Exactly solvable pieces for the mixed-spin (1/2, 3/2) Heisenberg model on the Cairo pentagonal lattice, J = (1, 1)

Spins 1/2 (A sites) and 3/2 (B sites) sit on the infinite Cairo pentagonal lattice (the dual of the tiling 3².4.3.4). Its 2D cell has six sites (A1, A2, B1 to B4), and B2(0,−1) is B2 shifted by (0,−1) cells. Each cell's ten bonds form two symmetry classes:
class 1, J₁ = 1: A1–B1, A1–B2(0,−1), A1–B3, A1–B4, A2–B1(1,0), A2–B2, A2–B3, A2–B4(1,1) (making a connected net)
class 2, J₂ = 1: B1–B2, B3–B4(1,0) (making dimers)
H = Σ J Sᵢ·Sⱼ counts each bond once, with ħ = 1. Bound the ground-state energy per site, e.

Decimal bounds are rounded outwards (lower ones down, upper ones up). Gaps and percentages come from the printed numbers.

Let cₖ be the mean of ⟨S·S⟩ over class k. The classes have 4/3 and 1/3 bonds per site, so e = (4/3)c₁ + (1/3)c₂. An operator inequality on a small piece, averaged over its symmetry copies, constrains c₁ and c₂ in any state. Minimizing e under such constraints gives a lower bound. A piece's sites are numbered as listed, and a sum of spins shares its letter with its quantum number.

Single bonds allow −5/4 ≤ c₁ ≤ 3/4 for spins 1/2 and 3/2 and −15/4 ≤ c₂ ≤ 9/4 for spins 3/2 and 3/2, so e ≥ −35/12, with the optimum c = (−5/4, −15/4).

Stars.
(a) On the three-arm star {B1, A1, A2(−1,0), B2}, K = S₂+S₃+S₄ and T = S₁+K give S₁·K = (1/2)T(T+1) − (1/2)K(K+1) − 15/8, with minimum −21/4 at (K, T) = (5/2, 1) (next −15/4 at (3/2, 0), then −13/4 at (5/2, 2)). Its bonds 1–2, 1–3 (class 1) and 1–4 (class 2) give 2c₁ + c₂ ≥ −21/4, which the last optimum's −25/4 violates.
(b) On the four-arm star {A1, B1, B3, B4, B2(0,−1)}, K = S₂+S₃+S₄+S₅ and T = S₁+K give S₁·K = (1/2)T(T+1) − (1/2)K(K+1) − 3/8, with minimum −7/2 at (K, T) = (6, 11/2) (next −3 at (5, 9/2), then −5/2 at (4, 7/2)). Its four bonds of class 1 give 4c₁ ≥ −7/2, which the last optimum's −5 violates.
By (a) and (b), e = (1/3)(2c₁ + c₂) + (1/6)(4c₁) ≥ −7/4 − 7/12 = −7/3, now at c = (−7/8, −7/2).

Trial states give upper bounds.
Point the spins in a plane, with A1 at 0°, A2 at 90°, B1 at 135°, B2 at 315°, B3 at 225°, B4 at 225°, and turn them by 180° and 180° per cell along the two axes. Then c₁ = (3/4)cos 135° and c₂ = (9/4)cos 180°, so e ≤ −1.4571.
Put B2, B3 and B4 down and A1, A2 and B1 up, reversing with each step along the first axis. Then 6 of 8 and 2 of 2 bonds are antiparallel, so c = (−3/8, −9/4) and e ≤ −5/4 = −1.25.
On each antiparallel bond, with i up and j down, now apply exp(−2iθ SˣᵢSʸⱼ), and write s = sin θ, u = cos θ. These gates commute, and a partner of spin S shortens a site's mean spin by u^(2S). Summing 2S over a site's partners gives m = 9 (A1, A2), 4 (B1, B4) and 5 (B2, B3). With g = uᵐ⁻¹, a gated bond's ⟨S·S⟩ is multiplied by gᵢgⱼ + s(gᵢ + gⱼ), and any other's by u^(2S) for each partner that its ends don't share:
  c₁ = −(3/16)u¹¹ − (3/8)u¹² + (3/16)u¹³ − (3/16)su³ − (3/8)su⁴ − (9/16)su⁸
  c₂ = −(9/4)u⁷ − (9/4)su³ − (9/4)su⁴
At s = 0.22, c ≈ (−0.4998, −2.7991) and e ≤ −1.5994.
Or isolate the two-arm stars {B1, A1, B2} and {B3, A2, B4(1,0)}, repeated in every cell. Rotation-averaged ground states make all other bonds vanish. On {B1, A1, B2}, K = S₂+S₃ and T = S₁+K give S₁·K = (1/2)T(T+1) − (1/2)K(K+1) − 15/8, with minimum −9/2 at (K, T) = (2, 1/2). So e ≤ (−2 × 9/2)/6 = −3/2 = −1.5.

Each row keeps the pieces above it, except in the last column. Gaps run from the exact fractions above to the −1.5994 of the gated state, relative to its magnitude.
pieces added | inequalities kept for these pieces (the strongest for each left side) | e ≥ | gap | e ≥ from these and single bonds
single bonds | 4 | −2.9167 | 82% | −2.9167
stars | 3 | −2.3334 | 46% | −2.3334
Of the inequalities kept in all rows together, one isn't printed above, as no bound in the table needs it.

So −2.3334 ≤ e ≤ −1.5994. The gated state leaves slack 1.4513 in (a) and 1.5008 in (b). Multiplied by 1/3 and 1/6, that is 66% and 34% of the gap of 0.7340. With e ≤ −1.5994, the inequalities above force −0.875 ≤ c₁ ≤ −0.262; c₂ ≤ −1.298.